Choosing moments to bound the energy of a C₁₀H₁₀ cation with one pentagon in the Pariser–Parr–Pople model

The neutral parent is C₁₀H₁₀, with the SMILES [CH2]C(=C)C1=CC(=C)C([CH2])=C1. Its 10 carbons, numbered in that order, have one π orbital each, and the 10 bonds are 1–2–3, 4–5–6–7, 8–9, 2–4, 4–10, 6–8 and 8–10. The Hamiltonian is H = −t Σ hᵢⱼ + U Σ nᵢ↑nᵢ↓ + Σ Vᵢⱼ(nᵢ − 1)(nⱼ − 1), where hᵢⱼ = Σσ (c†ᵢσ cⱼσ + h.c.) hops along a bond. Here t = 2.4 eV and U = 11.26 eV. The geometry is idealized as flat, with bonds of 1.4 Å, regular rings, radial bonds from the rings and 120° angles in the chains; 1–2–4–5 is trans. The last sum has each pair of atoms once. At r Å apart, Vᵢⱼ is Ohno's form U/√(1 + (Ur/14.4)²) rounded to 0.01 eV, which at the shortest distances gives 7.59 eV at 1.40 Å, 5.54 eV at 2.265 Å and 5.25 eV at 2.425 Å.

E₀ is the lowest energy of this finite lattice model with nine π electrons. Which of 11 families of constraints raise a lower bound on it most cheaply?

Bounds are rounded outwards (lower ones down, upper ones up). Unless stated otherwise, gaps and percentages come from the printed numbers.

The Hückel levels are −5.587, −4.066, −2.400, −1.895, 0 (twice), 1.204, 2.957, 4.800 and 4.987 eV, so nine free electrons leave an open shell, with one in the two orbitals at 0 eV, at a total of −27.90 eV. With the interaction, the best determinant found gives E₀ ≤ −20.841 eV, and a Lanczos vector of spin 1/2 over 52,920 determinants gives E₀ ≤ −22.123 eV. Their difference, 1.282 eV, serves as the correlation energy.

A ground state chosen with total Sᶻ = ½ makes the matrix ⟨A†B⟩ positive semidefinite for A, B in any list of operators, and has ⟨A†(Σnᵢ − 9)⟩ = ⟨A†(Sᶻ − ½)⟩ = 0, so the least ⟨H⟩ under these conditions is a lower bound. The first list has 1, cᵢσ, nᵢ, nᵢ↑nᵢ↓, cᵢ↑cᵢ↓, the spins Sᵢ and their adjoints. Averaging over the symmetry (1↔3, 5↔10, 6↔8, 7↔9) leaves 331 unknown moments, and the bound is −29.277 eV. No state has the optimal moments found. They make atom 4 empty, single and double with probabilities p₀ = 0.072, p₁ = 0.928 and p₂ = 0.000, for which Cauchy–Schwarz limits √(⟨h₂₄⟩² + ⟨h₄₅⟩² + ⟨h₄,₁₀⟩²) to √(8p₁)(√p₀ + √p₂) = 0.73, yet they have √(0.699² + 1.222² + 1.222²) = 1.86.

At atom 2 the equations of motion are
  [c₂↑, H] = −2.4c₁↑ − 2.4c₃↑ − 2.4c₄↑ + 11.26n₂↓c₂↑ + φc₂↑,
  [n₂↓c₂↑, H] = 11.26n₂↓c₂↑ + φn₂↓c₂↑ − 2.4(n₂↓c₁↑ − S⁻₂c₁↓ + c†₁↓c₂↑c₂↓) − 2.4(n₂↓c₃↑ − S⁻₂c₃↓ + c†₃↓c₂↑c₂↓) − 2.4(n₂↓c₄↑ − S⁻₂c₄↓ + c†₄↓c₂↑c₂↓),
where φ = 7.59(n₁ − 1) + 7.59(n₃ − 1) + 7.59(n₄ − 1) + 5.14(n₅ − 1) + … is the potential of the other atoms.
They suggest some of these 11 candidates, each taken together with adjoints, spin-rotated images and i ↔ j:
- Hubbard operators: nᵢ↓cᵢ↑ on the 10 atoms
- bond hops: c†ᵢσ cⱼσ′ on the 10 bonds
- bond pairs: cᵢσ cⱼσ′ on the 10 bonds
- spin-dressed electrons: Sᶻᵢcⱼ↑ + S⁻ᵢcⱼ↓ on the 10 bonds
- charge-dressed electrons: nᵢcⱼ↑ on the 10 bonds
- pair-dressed holes: c†ⱼ↓cᵢ↑cᵢ↓ on the 10 bonds
- electron triples: cᵢ↑cᵢ↓cⱼ↑ on the 10 bonds
- spin-dressed Hubbard operators: Sᶻᵢ(nⱼ↓ − ½)cⱼ↑ + S⁻ᵢ(nⱼ↑ − ½)cⱼ↓ on the 10 bonds
- distant spin dressings: Sᶻᵢcₖ↑ + S⁻ᵢcₖ↓ on the 14 pairs i, k two bonds apart
- distant pair dressings: c†ₖ↓cᵢ↑cᵢ↓ on the 14 pairs i, k two bonds apart
- two-site density matrices: ρ ⪰ 0 on the 10 bonds

Each round tries every candidate left. The table gives the share of the remaining gap that it closes, and in brackets the moments that it adds. Of those that close at least 2% and a third of the round's largest share, the best per added moment is kept. A row ends when its family is kept. We stop after six rounds. Figures for sets whose bounds aren't printed use unrounded values.

candidate | round 1 | round 2 | round 3 | round 4 | round 5 | round 6
Hubbard operators | 41% (142) | 31% (108)
bond hops | 63% (600) | 51% (578) | 42% (578)
bond pairs | 23% (244) | 5% (222) | 0% (222) | 11% (176)
spin-dressed electrons | 0% (390) | 20% (356) | 12% (516) | 24% (452) | 25% (452)
charge-dressed electrons | 24% (370) | 14% (336) | 34% (496) | 21% (452) | 14% (452) | 18% (726)
pair-dressed holes | 26% (344) | 13% (322) | 3% (482) | 7% (452) | 7% (424) | 10% (712)
electron triples | <0.1% (256) | <0.1% (232) | 0% (232) | 7% (216) | 2% (188) | 1% (172)
spin-dressed Hubbard operators | 0% (426) | 9% (392) | 6% (516) | 3% (516) | 3% (516) | 7% (742)
distant spin dressings | <0.1% (648) | 1% (648) | 9% (816) | 16% (752) | 15% (752) | 13% (1217)
distant pair dressings | 3% (573) | 1% (573) | 4% (769) | 6% (757) | 6% (702) | 7% (1135)
two-site density matrices | 27% (34)

round | added | moments | largest block | seconds for the kept set | E₀ ≥ | gap/correlation energy
1 | two-site density matrices | 365 | 17 | 0.8 | −27.367 | 409%
2 | Hubbard operators | 473 | 17 | 1 | −25.760 | 284%
3 | bond hops | 1051 | 39 | 3.1 | −24.248 | 166%
4 | bond pairs | 1227 | 39 | 4.4 | −24.023 | 148%
5 | spin-dressed electrons | 1679 | 39 | 8.1 | −23.550 | 111%
6 | charge-dressed electrons | 2405 | 39 | 17 | −23.289 | 91%

The spin-dressed electrons work together with the two-site density matrices: they raise the bound by under 0.001 eV in round 1, but by 1.070 eV in round 2. Once the two-site density matrices are in, the gain from bond pairs falls from 1.647 eV to 0.257 eV. Leaving one family out of the final set multiplies its gap by 1.01 (two-site density matrices), 1.21 (Hubbard operators), 1.67 (bond hops), 1.05 (bond pairs), 1.41 (spin-dressed electrons) and 1.22 (charge-dressed electrons).

Here are some uncertified moments of the optima found, beside the symmetry-averaged trial state's. Spin correlations are left out where the energy needn't fix them yet.

moment | round 1 | round 2 | round 6 | trial state
⟨n₁⟩ | 0.793 | 0.818 | 0.834 | 0.946
⟨n₂⟩ | 1.007 | 0.989 | 0.986 | 1.047
⟨n₄⟩ | 1.011 | 1.008 | 1.000 | 0.971
⟨n₅⟩ | 0.890 | 0.900 | 0.882 | 0.790
⟨n₆⟩ | 1.016 | 1.016 | 1.015 | 1.051
⟨n₁↑n₁↓⟩ | 0.028 | 0.050 | 0.057 | 0.088
⟨n₂↑n₂↓⟩ | 0.125 | 0.216 | 0.206 | 0.228
⟨n₄↑n₄↓⟩ | 0.074 | 0.227 | 0.208 | 0.206
⟨n₅↑n₅↓⟩ | 0.025 | 0.121 | 0.114 | 0.106
⟨n₆↑n₆↓⟩ | 0.151 | 0.227 | 0.219 | 0.242
⟨h₁₂⟩ | 1.242 | 1.249 | 1.223 | 1.237
⟨h₂₄⟩ | 0.906 | 0.784 | 0.763 | 0.650
⟨h₄₅⟩ | 1.128 | 1.175 | 1.149 | 1.209
⟨h₅₆⟩ | 1.122 | 1.046 | 0.992 | 0.928
⟨h₆₇⟩ | 1.410 | 1.447 | 1.416 | 1.512
⟨S₁·S₂⟩ | – | – | −0.221 | −0.252
⟨S₂·S₄⟩ | – | – | −0.083 | −0.054
⟨S₄·S₅⟩ | – | – | −0.206 | −0.178
⟨S₅·S₆⟩ | – | – | −0.146 | −0.100

The mean occupations per one-electron orbital, each rounded on its own, are:

level | round 1 | round 2 | round 6 | trial state
−5.587 | 1.995 | 1.995 | 1.976 | 1.976
−4.066 | 1.989 | 1.980 | 1.946 | 1.950
−2.400 | 1.997 | 1.935 | 1.896 | 1.891
−1.895 | 1.970 | 1.841 | 1.819 | 1.868
0.000 | 0.499 | 0.603 | 0.601 | 0.564
1.204 | 0.018 | 0.028 | 0.091 | 0.071
2.957 | 0.027 | 0.007 | 0.033 | 0.072
4.800 | 0.004 | 0.003 | 0.017 | 0.021
4.987 | 0.002 | 0.004 | 0.019 | 0.023

With the multipliers checked in interval arithmetic, the families kept give −23.289 ≤ E₀ ≤ −22.123 eV. For the plain Hubbard model on the same graph, in units of t, here is the bracket with the first list and Hubbard operators, and the share of it that one more family closes.

model | Hubbard, U = 1t | Hubbard, U = 2t | Hubbard, U = 4t
E₀ ≤ | −9.861 | −8.469 | −6.577
E₀ ≥ | −10.072 | −9.026 | −7.693
bond hops | 0.4% | 3% | 6%
bond pairs | 0% | 0% | 0%
spin-dressed electrons | 48% | 52% | 53%
charge-dressed electrons | 20% | 16% | 14%
pair-dressed holes | 14% | 10% | 6%
electron triples | 0% | 0% | 0%
spin-dressed Hubbard operators | 7% | 10% | 11%
distant spin dressings | 57% | 49% | 39%
distant pair dressings | 18% | 9% | 5%
two-site density matrices | 5% | 6% | 12%